A donor beside a square quantum well in a magnetic field

An electron between hard walls at z = 0 and 0.75 has H = ½(p + A)² − 1/r, with r measured from z = −0.1875 on the axis, and A = (−y, x), in effective atomic units. In the continuum, enclose E, the lowest level with L_z = 0, measured from (8/9)π² + 1.

Bounds are rounded outwards (lower ones down, upper ones up), with the costs Δ rounded down, and θ and the lowest K up. Percentages come from the printed bounds, and the one after “at most” is rounded up.

With ρ the distance in the plane, 1/r ≤ 1/ρ, and dropping the diamagnetic term gives the two-dimensional level n = 1/2, E ≥ −2 − 1, the last term being B(L_z − 1)/2.

Subband n is sin(nπz/0.75). The next six subbands, 2, 3, 4, 5, 6 and 7, cost 3, 8, 15, 24, 35 and 48 times (8/9)π² more than the lowest, or at least Δ = 26.3, 70.1, 131, 210, 307 and 421. Hydrogen's ground state and the diamagnetic inequality give ⟨1/r⟩ ≤ √(2⟨K⟩) for the whole kinetic energy K. The ratio of that bound to K's excess over the threshold falls as K grows. So in the higher subbands it is greatest at their lowest K, about 36.1, where it's √72.2/26.3 ≤ θ = 0.33. So 0.67Δ is left after the attraction. Let V(ρ) be the elements of 1/r from the lowest subband, with V₁ the diagonal one. Keeping that subband alone, the planar well of depth V₁ bounds E from above. Completing a square with each higher subband's remaining cost gives the deeper well W = V₁ + ΣV²/(0.67Δ), which bounds it from below. The table shows three of the V. Its W sums five, unrounded, and charges the rest of the variance to the sixth Δ.
ρ | 1/ρ | V₁ | V to 2 | V to 3 | V to 4 | variance of 1/r | W | 0.48/ρ + 0.27 + 0.5ρ²
0.03 | 33.3 | 1.90 | 0.49 | 0.15 | 0.089 | 0.28 | 1.91 | 16.3
0.05 | 20.0 | 1.89 | 0.49 | 0.15 | 0.086 | 0.27 | 1.90 | 9.87
0.08 | 12.5 | 1.87 | 0.48 | 0.14 | 0.081 | 0.26 | 1.89 | 6.27
0.1 | 10.0 | 1.86 | 0.46 | 0.13 | 0.077 | 0.24 | 1.87 | 5.08
0.2 | 5.00 | 1.75 | 0.39 | 0.093 | 0.052 | 0.16 | 1.76 | 2.69
0.3 | 3.33 | 1.62 | 0.31 | 0.056 | 0.032 | 0.098 | 1.62 | 1.92
0.5 | 2.00 | 1.34 | 0.18 | 0.015 | 0.012 | 0.031 | 1.34 | 1.36
0.8 | 1.25 | 1.02 | 0.079 | −6.8e-4 | 0.0048 | 0.0062 | 1.02 | 1.19
1 | 1.00 | 0.870 | 0.049 | −0.0022 | 0.0030 | 0.0024 | 0.870 | 1.25
2 | 0.500 | 0.481 | 0.0084 | −9.2e-4 | 6.0e-4 | 7.1e-5 | 0.481 | 2.51
The last column is proved to exceed W, so E ≥ −1 − 0.27 − 0.48²/(2·0.5²) ≥ −1.74. The mean squared separation along z is 0.5625·(31/48 − 0.5/π²) ≈ 0.3348, so far out V₁ ≈ 1/ρ − 0.167/ρ³.

Fine staircases put V₁'s level between −1.09907 and −1.09606, so E ≤ −1.09606. All the V² add up to the variance of 1/r in the lowest subband, so W's sum can stop after a few terms, with the remainder charged to the next Δ:
terms | next Δ | lower | gap/binding | seconds
0 | 26.3 | −1.10114 | 0.46% | 0.4
1 | 70.1 | −1.10107 | 0.46% | 0.4
2 | 131 | −1.10106 | 0.46% | 0.4
3 | 210 | −1.10106 | 0.46% | 0.4
5 | 421 | −1.10106 | 0.46% | 0.4
So one subband misses at most 0.46% of the binding energy, which is taken at the upper bound. The staircases' own error is 60% of the last gap.

The one-subband state has ⟨ρ⟩ ≈ 0.762 and ⟨V₁⟩ ≈ 1.14, and ⟨V²⟩/Δ is 0.034/26.3 ≈ 0.0013 for 2, 0.0014/70.1 ≈ 2.0e-5 for 3, 4.8e-4/131 ≈ 3.7e-6 for 4, 7.8e-5/210 ≈ 3.7e-7 for 5 and 4.4e-5/307 ≈ 1.4e-7 for 6 (uncertified).

Moving the donor (at the centre only odd n couple):
its z | θ | lower | upper | gap/binding
0.375 | 0.19 | −2.0373 | −2.0127 | 1.2%
9/32 | 0.33 | −1.9755 | −1.9301 | 2.4%
0.1875 | 0.33 | −1.7825 | −1.7336 | 2.8%
0.09375 | 0.33 | −1.5436 | −1.5185 | 1.7%
0 | 0.33 | −1.3523 | −1.3412 | 0.83%
−0.1875 | 0.33 | −1.10106 | −1.09606 | 0.46%